The saturation field of the spin-1 Ising–Heisenberg bond-alternating chain with single-ion anisotropy

Each cell n ∈ ℤ has spins aₙ and bₙ of length 1 (ħ = 1), and

H = H₀ − h Sᶻ_total, with H₀ = Σₙ [aₙ·bₙ − bᶻₙaᶻₙ₊₁ + 0.5 [(aᶻₙ)² + (bᶻₙ)²]].

Bracket h_sat, the least h at which the polarized state is a ground state.

Bounds and percentage ranges are rounded outwards (lower ends down, upper ends up). Excesses come from the printed numbers.

The polarized state has ⟨H₀⟩ = 1 − 1 + 2 × 0.5 × 1 = 1 per cell. A magnon (one spin lowered by a step) of momentum k costs an eigenvalue of h + T, where the Hermitian matrix T has

T_aa = −0.5, T_bb = −0.5, T_ab = 1.

At every k, det(h + T) = (h − 1.5)(h + 0.5). The largest root in h is the same at every k (a flat band). Below it a magnon lowers the energy, so h_sat ≥ h₁ = 1.5.

For each spin let ν = s − Sᶻ and β = S⁺/√(2s). Then, summing the quadratic form over sites, H = const + β†(h + T)β + V, with

V = Σₙ [ν(aₙ)ν(bₙ) − ν(bₙ)ν(aₙ₊₁) + (h + 0.5) ν(aₙ)(ν(aₙ) − 1)/2 + (h + 0.5) ν(bₙ)(ν(bₙ) − 1)/2].

At h = 1.5, with |A|² = A†A, β†(h + T)β = Σₙ [(1/2) |a⁺ₙ + b⁺ₙ|²]. Magnons attract through ν(bₙ)ν(aₙ₊₁), so h₁ might not suffice.

N magnons that change H₀ by E prove h_sat ≥ −E/N. A site named twice is lowered twice. On Bloch sums of the magnon pairs a₁a₂, a₁b₂, b₁a₂ and b₁b₂ with momentum 0, H₀ changes by [[−1, 1, 1, 0], [1, −1, 0, 1], [1, 0, −2, 1], [0, 1, 1, −1]], with lowest level at most −3.3429, so h_sat ≥ 1.6714, above h₁. Each row below limits the span from the first magnon to the last, in sites ordered a₁, b₁, a₂, …, which cramps the larger N.

N | greatest span | states | momentum | mean span | h_sat ≥ | above h₁?
2 | 48 | 98 | 0 | 1.7 | 1.6714 | yes
3 | 24 | 648 | 0 | 3.8 | 1.6968 | yes
4 | 12 | 860 | 0 | 5.8 | 1.7152 | yes
5 | 8 | 756 | 0 | 7.4 | 1.6516 | yes
6 | 6 | 432 | 0 | 5.4 | 1.3603 | no

The four magnons favour b₁a₂b₃a₄ (15%), b₁a₂a₃a₄ (8.3%) and b₁b₂b₃a₄ (8.3%), with the rest spread over other configurations. A matrix-product state of bond dimension 8 has ⟨H₀⟩ ≤ −0.76568 and ⟨Sᶻ⟩ ≥ 0.99999 per cell, which gives h_sat ≥ (1 + 0.76568)/(2 − 0.99999) ≥ 1.7656.

From above, H is the sum of the translates of

K = a₁·b₁ − bᶻ₁aᶻ₂ + (1/4) [(aᶻ₁)² + (aᶻ₂)²] + (1/2) (bᶻ₁)² − h[(1/2) (aᶻ₁ + aᶻ₂) + bᶻ₁],

whose polarized state lies below all its states with 1, 2, 3 and 4 magnons beyond h ≈ 3.2321, 2.383, 1.362 and 0.961 respectively (no larger number needs more than the highest of these), so h_sat ≤ 3.233. Longer runs of sites, and added terms that cancel between translates, give these upper bounds:

best cluster tried of each length | equal shares | best terms added | excess over 1.7656 | time
a₁b₁a₂ | 3.233 | 1.781 | 0.87% | 0.07 s
a₁…b₂ | 1.952 | 1.781 | 0.87% | 0.09 s
a₁…a₃ | 2.687 | 1.7676 | 0.11% | 0.2 s
a₁…b₃ | 2.00001 | 1.7676 | 0.11% | 1 s

So 1.7656 ≤ h_sat ≤ 1.7676, which exceeds h₁ by 17.7 to 17.9%. The lower bound comes from the matrix-product state, and the upper from the row a₁…a₃, by separate certificates that are not printed.

With coupling g on (aᶻₙ)² + (bᶻₙ)², and 2, 3 and 4 magnons kept within spans of only 32, 16 and 10 sites, which can understate or hide their binding:

g | h₁ | reached at | from 2 to 4 magnons | best upper bound on a₁…b₃
0.25 | 1.25 | every k | 1.4652 (N = 4) | 1.5176
0.75 | 1.75 | every k | 1.9652 (N = 4) | 2.0176
1 | 2 | every k | 2.2152 (N = 4) | 2.2676
1.5 | 2.5 | every k | 2.7152 (N = 4) | 2.7676
2 | 3 | every k | 3.2152 (N = 4) | 3.2676